Certified bond orders and charges of an acyclic C₁₁H₁₃ anion in the Hubbard model

The neutral parent is C₁₁H₁₃, with the SMILES [CH2]C(=C)C=CC=CC(=C)C=C. Its 11 carbons, numbered in that order, have one π orbital each, and the 10 bonds are 1–2–3, 4–5–6–7–8–9, 10–11, 2–4 and 8–10. The Hamiltonian is H = −t Σ hᵢⱼ + U Σ nᵢ↑nᵢ↓, where hᵢⱼ = Σσ (c†ᵢσ cⱼσ + h.c.) hops along a bond. Here t = 1 and U = 1, so energies are in units of t.

Consider the lowest state of this finite lattice model with 12 π electrons and total spin S = Sᶻ = 0, or the equal mixture if there are several. We bound its expectation values of 12 local operators X, such as h₁₀,₁₁, n₁, n₁₁↑n₁₁↓ and S₁₀·S₁₁. A bond's order is ⟨hᵢⱼ⟩/2.

Bounds are rounded outwards (lower ones down, upper ones up). Ratios and percentages come from the printed numbers.

The Hückel levels are ±2.029, ±1.848, ±1.321, ±0.765, ±0.373 and 0, so 12 free electrons close a shell below a gap of 0.373. Atom by atom, the frontier orbitals are (0.71, 0, −0.71, 0, 0, 0, 0, 0, 0, 0, 0) at 0 and (0.23, −0.09, 0.23, −0.43, 0.25, 0.34, −0.37, −0.20, 0.53, −0.09, 0.23) at 0.373. A Lanczos vector of spin 0 over 213,444 determinants shows that the lowest singlet has ⟨H⟩ ≤ −9.5389, against −9.3088 for the best determinant found, a correlation energy of 0.2301. So that singlet's ⟨X⟩ lies between the least and greatest values over all moments that obey its ceiling on ⟨H⟩, make ⟨A†B⟩ a positive semidefinite matrix, and have ⟨A†Z⟩ = 0 for Z = Σnᵢ − 12 and the total Sᶻ and S⁺. They are also invariant under spin rotations and the symmetry (1↔3). A and B run over 1, cᵢσ, nᵢ, nᵢ↑nᵢ↓, cᵢ↑cᵢ↓ and the spins Sᵢ and the families below, together with adjoints, spin-rotated images and i ↔ j.

level | added | moments | ⟨H⟩ ≥ | room under the ceiling | room/correlation energy | seconds for all X
1 | nᵢ↓cᵢ↑ on the 11 atoms | 478 | −9.8128 | 0.2739 | 119% | 7.1
2 | Sᶻᵢcⱼ↑ + S⁻ᵢcⱼ↓ on the 10 bonds | 908 | −9.6394 | 0.1005 | 44% | 24
3 | Sᶻᵢcₖ↑ + S⁻ᵢcₖ↓ on the 11 pairs i, k two bonds apart | 1622 | −9.5855 | 0.0466 | 20% | 91
4 | stationarity conditions, ⟨[H, A†B]⟩ = 0, true of any eigenstate, for A and B of the form cᵢ↑ or nᵢ↓cᵢ↑ | 1750 | −9.5851 | 0.0462 | 20% | 100

Each end of each interval on ⟨X⟩ has its own verified certificate.

X | free electrons | level 1 | level 2 | level 3 | level 4 | symmetry-averaged trial state
h₁₂ | 1.282 | [0.91, 1.41] | [1.04, 1.37] | [1.112, 1.331] | [1.158, 1.295] | 1.250
h₂₄ | 0.830 | [0.19, 1.42] | [0.47, 1.23] | [0.592, 1.109] | [0.742, 0.966] | 0.835
h₄₅ | 1.587 | [0.74, 1.86] | [1.06, 1.75] | [1.242, 1.695] | [1.324, 1.607] | 1.553
h₈,₁₀ | 0.805 | [0.18, 1.41] | [0.44, 1.21] | [0.553, 1.076] | [0.718, 0.914] | 0.795
h₁₀,₁₁ | 1.823 | [1.10, 1.99] | [1.40, 1.93] | [1.551, 1.891] | [1.616, 1.836] | 1.777
h₁₀,₁₁ − h₈,₁₀ | 1.018 | [−0.18, 1.76] | [0.26, 1.47] | [0.510, 1.320] | [0.719, 1.088] | 0.982
n₁ | 1.500 | [0.84, 1.59] | [1.00, 1.54] | [1.112, 1.508] | [1.131, 1.462] | 1.433
n₄ | 1.000 | [0.63, 1.56] | [0.76, 1.35] | [0.834, 1.228] | [0.949, 1.146] | 0.992
n₁↑n₁↓ | 0.562 | [0.02, 0.62] | [0.11, 0.58] | [0.199, 0.545] | [0.210, 0.520] | 0.476
n₁₁↑n₁₁↓ | 0.250 | [0.01, 0.58] | [0.06, 0.40] | [0.099, 0.321] | [0.154, 0.271] | 0.193
S₈·S₁₀ | −0.061 | [−0.57, 0.57] | [−0.25, 0.03] | [−0.160, −0.007] | [−0.147, −0.015] | −0.072
S₁₀·S₁₁ | −0.312 | [−0.64, 0.64] | [−0.51, −0.21] | [−0.468, −0.278] | [−0.420, −0.296] | −0.387

Level 2 proves that bond 10–11 has a higher order than 8–10. Level 3 proves that atom 1 has a negative π charge. No level proves that the interaction lowers ⟨n₁₁↑n₁₁↓⟩ or that the interaction lowers ⟨S₁₀·S₁₁⟩, as in the trial state. Subtracting level 4's intervals of h₁₀,₁₁ and h₈,₁₀ would give [0.702, 1.118], 1.13 times as wide as bounding the difference itself. Stationarity narrows the intervals by 10% for n₁↑n₁↓ up to 63% for h₈,₁₀.

A worse trial state raises the ceiling. At level 3 the interval for h₈,₁₀ then grows like this:

ceiling raised by | room | interval | width/√room
0 | 0.0466 | [0.553, 1.076] | 2.4
0.05 | 0.0966 | [0.433, 1.183] | 2.4
0.1 | 0.1466 | [0.341, 1.262] | 2.4
0.7 | 0.7466 | [−0.281, 1.697] | 2.3

From the first row to the third, the width goes as the room to the power 0.49, near the ½ expected if the least energy at fixed ⟨X⟩ is quadratic in ⟨X⟩.